Order of two Bloch levels at Γ in a face-centred cubic lattice with space group Fd3̄

A particle in the infinite continuum has H = −∇² + V, with

V = −4 C₁ + 0.5 C₂ − 0.3 C₃
C₁ = sin(x + y) sin z + cos(x − y) cos z
C₂ = cos(3x + y + z) + cos(3x + y − z) + cos(3x − y + z) − cos(3x − y − z) + cyclic
C₃ = cos(5x + 3y + z) + cos(5x + 3y − z) − cos(5x − 3y + z) + cos(5x − 3y − z) + cyclic

Lengths are in units of a/2π and energies of (2πħ/a)²/2m, for a cube of side a. Reciprocal vectors G = (h, j, l) have integer entries that are all even or all odd, and |G|² = h² + j² + l².

At Bloch vector k = (0, 0, 0), sector A is even under (x, y, z) → (−x, y + π/2, z + π/2) and (−y, −z, −x). Sector B is even under (−y + π/2, −z + π/2, x), and odd under (−x, y + π/2, z + π/2). Bound their lowest levels, E_A and E_B, and Δ = E_B − E_A. “+ cyclic” adds the two images, under x → y → z → x, of all the terms before it in its sum.

Bounds are rounded outwards (lower ones down, upper ones up), and each term in a sum's upper bound is rounded up. Percentages and bounds on Δ come from the printed numbers.

Term by term V ≥ −(4×2 + 0.5×12 + 0.3×12) = −17.6, and subdividing the cell proves V ≥ v = −12.5.

Sector A has symmetrized waves of kinetic energy 0, 3, 8, …, of which four are needed.

function | kinetic energy t | mean square
f₁ = 1 | 0 | 1
f₂ = sin(x + y) sin z + cos(x − y) cos z | 3 | 1/2
f₃ = cos(3x + y + z) + cos(3x + y − z) + cos(3x − y + z) − cos(3x − y − z) + cyclic | 11 | 6
f₄ = cos(5x + 3y + z) + cos(5x + 3y − z) − cos(5x − 3y + z) + cos(5x − 3y − z) + cyclic | 35 | 6

C₁f₁ = f₂
C₂f₁ = f₃
C₃f₁ = f₄
Vf₁ = −4 f₂ + 0.5 f₃ − 0.3 f₄

So f₁ has energy θ = 0, and squared couplings (after normalization) w₂ = 4²/2 = 8, w₃ = 0.5²×6 = 1.5 and w₄ = 0.3²×6 = 0.54. W = V − v is nonnegative with mean 12.5 in f₁, so Cauchy–Schwarz gives W ≥ |Wf₁⟩⟨Wf₁|/⟨f₁, Wf₁⟩ (Aronszajn). This rank-one term lifts the lowest level of −∇² + v from −12.5 to at least E, for any E between that and the next level, −9.5, at which Σ w/(t + v − E) ≤ 12.5²/(E + 12.5) − 12.5. At E = −9.69 the left side is 8/0.19 + 1.5/8.19 + 0.54/32.19 ≤ 42.106 + 0.184 + 0.017 = 42.307 and the right is at least 43.104, so E_A ≥ −9.69. V averages 0 in f₂, so f₁ + u f₂ has energy (−4 u + 1.5 u²)/(1 + 0.5 u²), and u = 0.85 gives E_A ≤ −1.70.

Sector B starts at t = 3, 4, 11, …, of which ten are needed.

function | t | mean square
g₁ = sin(x + y) cos z + cos(x − y) sin z | 3 | 1/2
g₂ = sin 2x + sin 2y + sin 2z | 4 | 3/2
g₃ = sin 2x sin 2y sin 2z | 12 | 1/8
g₄ = sin(4x + 2y) − sin(4x − 2y) + cyclic | 20 | 3
g₅ = sin(4x + 2z) − sin(4x − 2z) + cyclic | 20 | 3
g₆ = sin 4x cos 2y cos 2z + cyclic | 24 | 3/8
g₇ = cos 4x cos 4y sin 2z + cyclic | 36 | 3/8
g₈ = sin 6x sin 2y sin 2z + cyclic | 44 | 3/8
g₉ = sin(6x + 4y) + sin(6x − 4y) + cyclic | 52 | 3
g₁₀ = cos 6x sin 4y cos 2z + cyclic | 56 | 3/8

C₁g₁ = (1/2) g₂ + (1/2) g₃
C₂g₁ = −g₂ − 3 g₃ + (1/2) g₄ + (1/2) g₅ + g₆
C₃g₁ = −(1/2) g₄ − g₆ + g₇ − g₈ + (1/2) g₉ + g₁₀
Vg₁ = −2.5 g₂ − 3.5 g₃ + 0.4 g₄ + 0.25 g₅ + 0.8 g₆ − 0.3 g₇ + 0.3 g₈ − 0.15 g₉ − 0.3 g₁₀

Here θ = 3, and w₂ = 2.5²×3 = 18.75, w₃ = 3.5²/4 = 3.0625, w₄ = 0.4²×6 = 0.96, w₅ = 0.25²×6 = 0.375, w₆ = 0.8²×(3/4) = 0.48, w₇ = 0.3²×(3/4) = 0.0675, w₈ = 0.3²×(3/4) = 0.0675, w₉ = 0.15²×6 = 0.135 and w₁₀ = 0.3²×(3/4) = 0.0675. Now W has mean 12.5, and E = −8.62 lies between −9.5 and −8.5. The sum is 18.75/0.12 + 3.0625/8.12 + 1.335/16.12 + 0.48/20.12 + 0.0675/32.12 + 0.0675/40.12 + 0.135/48.12 + 0.0675/52.12 ≤ 156.250 + 0.378 + 0.083 + 0.024 + 0.003 + 0.002 + 0.003 + 0.002 = 156.745, against 12.5²/0.88 − 12.5 ≥ 165.056, so E_B ≥ −8.62. V averages 0 in g₂, so g₁ + u g₂ has energy (3 − 15 u + 12 u²)/(1 + 3 u²), and u = 0.51 gives E_B ≤ −0.85.

So far −6.92 ≤ Δ ≤ 8.84, which leaves the order open. Now let P project on a sector's n functions of least kinetic energy, listed above or not. Ritz's upper bound ignores the rest. Schur's lower bound keeps the couplings to them, but lowers V to −12.5 among them. Aronszajn's lowers W = V + 12.5 ≥ 0 to WP(PWP)⁻¹PW, and also bounds the second level, which Temple's inequality needs.

sector | n | Ritz (upper) | Schur | Aronszajn | Temple | (upper − best lower)/splitting | time
A | 1 | 0.00 | −10.30 | −9.69 | no bound | 1152% | 5 ms
A | 3 | −2.11 | −4.34 | −3.53 | −5.10 | 169% | 5 ms
A | 7 | −2.454 | −2.561 | −2.549 | −2.830 | 11% | 5 ms
A | 16 | −2.5221 | −2.5264 | −2.5263 | −2.5585 | 0.50% | 6 ms
A | 37 | −2.525596 | −2.525640 | −2.525639 | −2.526319 | 0.0051% | 10 ms
A | 82 | −2.52563544 | −2.52563563 | −2.52563563 | −2.52564057 | 2.3×10⁻⁵% | 26 ms
B | 1 | 3.00 | −10.00 | −8.62 | no bound | 1382% | 5 ms
B | 3 | −1.20 | −3.10 | −2.55 | −4.35 | 161% | 5 ms
B | 7 | −1.624 | −1.715 | −1.707 | −1.849 | 9.9% | 5 ms
B | 16 | −1.6780 | −1.6861 | −1.6858 | −1.7204 | 0.93% | 6 ms
B | 38 | −1.68458 | −1.68469 | −1.68469 | −1.68561 | 0.013% | 11 ms
B | 84 | −1.68467585 | −1.68467605 | −1.68467605 | −1.68467936 | 2.4×10⁻⁵% | 27 ms

Hence 0.84095939 ≤ Δ ≤ 0.84095978, and A is lower. Among all the levels at this k (uncertified), E_A is band 1 and E_B is band 2.

First-order perturbation theory gives Δ = 3. Second order gives 0 − 8/3 − 1.5/11 − 0.54/35 ≈ −2.818 for A, which is provably too low, by about 35% of |Δ|. For B it gives 3 − 18.75/1 − 3.0625/9 − 1.335/17 − 0.48/21 − 0.0675/33 − 0.0675/41 − 0.135/49 − 0.0675/53 ≈ −16.199, which is provably too low, by about 1726% of |Δ|.

Against E_B ≈ −1.6847, at n = 7 the Ritz value, −1.6248, is 0.0599 too high and the Schur bound, −1.7147, is 0.0300 too low. The omitted part of the state has mean kinetic energy 32 and mean potential −4 (uncertified), where the bound assumes −12.5. Giving every omitted function the least of their kinetic energies, 24, makes the Schur bound −1.7680, which multiplies its error by 2.8. Using the floor −17.6 instead makes the Schur bound −1.7516, which multiplies its error by 2.2.